The order of the low levels of BeH₄⁶⁺ (line, R = 1.5 bohr)

Two electrons move in the continuum around fixed nuclei: H(1), Be, H(2), H(3) and H(4) lie on a line in that order, with spacing R, where R = 1.5. In atomic units Ĥ = h₁ + h₂ + 1/r₁₂, with h = −∇²/2 − 1/r_H(1) − 4/r_Be − 1/r_H(2) − 1/r_H(3) − 1/r_H(4). Energies omit the nuclear repulsion, 2·1/1.5 + 2·4/1.5 + 2·1/3 + 4/3 + 1/4.5 + 4/4.5 + 1/6 ≈ 9.944. The point group is C∞v, of whose rotations about the z axis only multiples of 45° are used to sort the states. Levels are numbered 1¹Σ⁺, 2¹Σ⁺, … in each sector. How much of their order can be proved?

Bounds are rounded outwards (lower ones down, upper ones up). Gaps come from the printed numbers.

The states of h below −1.57 are counted by the eigenvalues above 1 of its Birman–Schwinger kernel. Expanding that in 1925 Sturmians, with a bound on the rest, shows that eigenvalue number 24 is at most 0.991, so there are only 23: 9×σ + 5×π + 2×δ. Gaussian orbitals |i⟩ approximate those, and 7×σ + 3×π + δ more allow for correlation. Bounds on their residuals prove h ≥ Σ eᵢ|i⟩⟨i| − 1.57(1 − P), where P projects on all 38. These are the main ones used below, with their radius about the centre of charge, their mean inverse distance from each kind of centre (which shows where they sit) and their e:

orbital | √⟨r²⟩ | ⟨1/r_H(1)⟩ | ⟨1/r_Be⟩ | ⟨1/r_H(2)⟩ | ⟨1/r_H(3)⟩ | ⟨1/r_H(4)⟩ | e
1σ | 1.03 | 0.67 | 4.00 | 0.67 | 0.33 | 0.22 | −9.896
2σ | 1.15 | 0.49 | 0.93 | 1.29 | 0.52 | 0.29 | −4.334
3σ | 2.07 | 1.13 | 1.03 | 0.49 | 0.30 | 0.20 | −3.894
1π | 1.52 | 0.57 | 1.07 | 0.61 | 0.33 | 0.22 | −3.700
4σ | 2.1 | 0.29 | 0.56 | 0.71 | 1.11 | 0.55 | −3.211
5σ | 2.4 | 0.60 | 0.59 | 0.70 | 0.50 | 0.43 | −2.677
2π | 2.0 | 0.42 | 0.55 | 0.64 | 0.47 | 0.29 | −2.533

Without repulsion a configuration has its bare energy, the sum of its e. A state with an electron outside P is only known to lie above −9.896 − 1.57 = −11.466, a ceiling on every bound from these orbitals. Bazley's projection restores part of the repulsion: by Cauchy–Schwarz, 1/r₁₂ is at least the operator that is (Q r₁₂ Q)⁻¹ on a set Q of configurations and 0 elsewhere, so that replacement lowers every level. Here Q holds all 1444 products, and the true Ĥ in the same space gives upper bounds (48 s). Each gap is relative to the level's distance below the one-electron ion at −9.890.

level | leading configuration (uncertified) | its bare energy | lower | upper | gap
1¹Σ⁺ | (1σ)² 98% | −9.896 − 9.896 = −19.792 | −17.639 | −17.425 | 2.8%
1³Σ⁺ | 1σ 2σ 93% | −9.896 − 4.334 = −14.230 | −13.476 | −13.463 | 0.36%
2¹Σ⁺ | 1σ 2σ 90% | −9.896 − 4.334 = −14.230 | −13.421 | −13.397 | 0.68%
2³Σ⁺ | 1σ 3σ 95% | −9.896 − 3.894 = −13.790 | −13.014 | −12.994 | 0.64%
3¹Σ⁺ | 1σ 3σ 89% | −9.896 − 3.894 = −13.790 | −12.926 | −12.879 | 1.6%
1³Π | 1σ 1π 96% | −9.896 − 3.700 = −13.596 | −12.714 | −12.693 | 0.75%
3³Σ⁺ | 1σ 4σ 89% | −9.896 − 3.211 = −13.107 | −12.653 | −12.641 | 0.44%
1¹Π | 1σ 1π 92% | −9.896 − 3.700 = −13.596 | −12.639 | −12.603 | 1.3%
4¹Σ⁺ | 1σ 4σ 79% | −9.896 − 3.211 = −13.107 | −12.614 | −12.589 | 0.93%
4³Σ⁺ | 1σ 5σ 84% | −9.896 − 2.677 = −12.573 | −12.047 | −12.031 | 0.75%
5¹Σ⁺ | 1σ 5σ 83% | −9.896 − 2.677 = −12.573 | −12.029 | −12.005 | 1.1%
2³Π | 1σ 2π 92% | −9.896 − 2.533 = −12.429 | −11.928 | −11.911 | 0.84%
2¹Π | 1σ 2π 90% | −9.896 − 2.533 = −12.429 | −11.918 | −11.899 | 0.95%

The same calculation puts every other level at −11.809 or above, so exactly 5·1 + 2·2 + 4·3 + 2·6 = 33 states lie lower, counting each level's spin and spatial degeneracy. The proved order is 1¹Σ⁺ < 1³Σ⁺ < 2¹Σ⁺ < 2³Σ⁺ < 3¹Σ⁺ < 1³Π < 3³Σ⁺ < {1¹Π, 4¹Σ⁺} < 4³Σ⁺ < 5¹Σ⁺ < {2³Π, 2¹Π}, with overlapping enclosures in braces. Repulsion puts 3³Σ⁺ below 1¹Π, although 1σ 4σ starts 0.489 above 1σ 1π.

Separate Temple–Lehmann bounds with correlated Gaussians narrow 1¹Σ⁺ to [−17.4371231, −17.4370938], 1³Σ⁺ to [−13.465158, −13.464312], 2¹Σ⁺ to [−13.4019, −13.3986], 3¹Σ⁺ to [−12.8924, −12.8875], 1³Π to [−12.696761, −12.695902] and 4¹Σ⁺ to [−12.603, −12.591].

Where one configuration makes up at least half of both a triplet and a singlet of the same symmetry, the best of these enclosures test Hund's rule. The means are those of the pure configuration in each spin:

configuration | levels | ⟨r₁₂⟩ | ⟨1/r₁₂⟩ | singlet − triplet | lower level
1σ 2σ | 1³Σ⁺, 2¹Σ⁺ | 1.45, 1.39 | 0.826, 0.943 | [0.062412, 0.066558] | triplet
1σ 3σ | 2³Σ⁺, 3¹Σ⁺ | 1.45, 1.41 | 0.813, 0.982 | [0.1016, 0.1265] | triplet
1σ 1π | 1³Π, 1¹Π | 1.26, 1.18 | 0.956, 1.11 | [0.056902, 0.093761] | triplet
1σ 4σ | 3³Σ⁺, 4¹Σ⁺ | 2.64, 2.63 | 0.487, 0.547 | [0.038, 0.062] | triplet
1σ 5σ | 4³Σ⁺, 5¹Σ⁺ | 2.29, 2.29 | 0.559, 0.580 | [0.002, 0.042] | triplet
1σ 2π | 2³Π, 2¹Π | 2.18, 2.17 | 0.545, 0.558 | [−0.007, 0.029] | undecided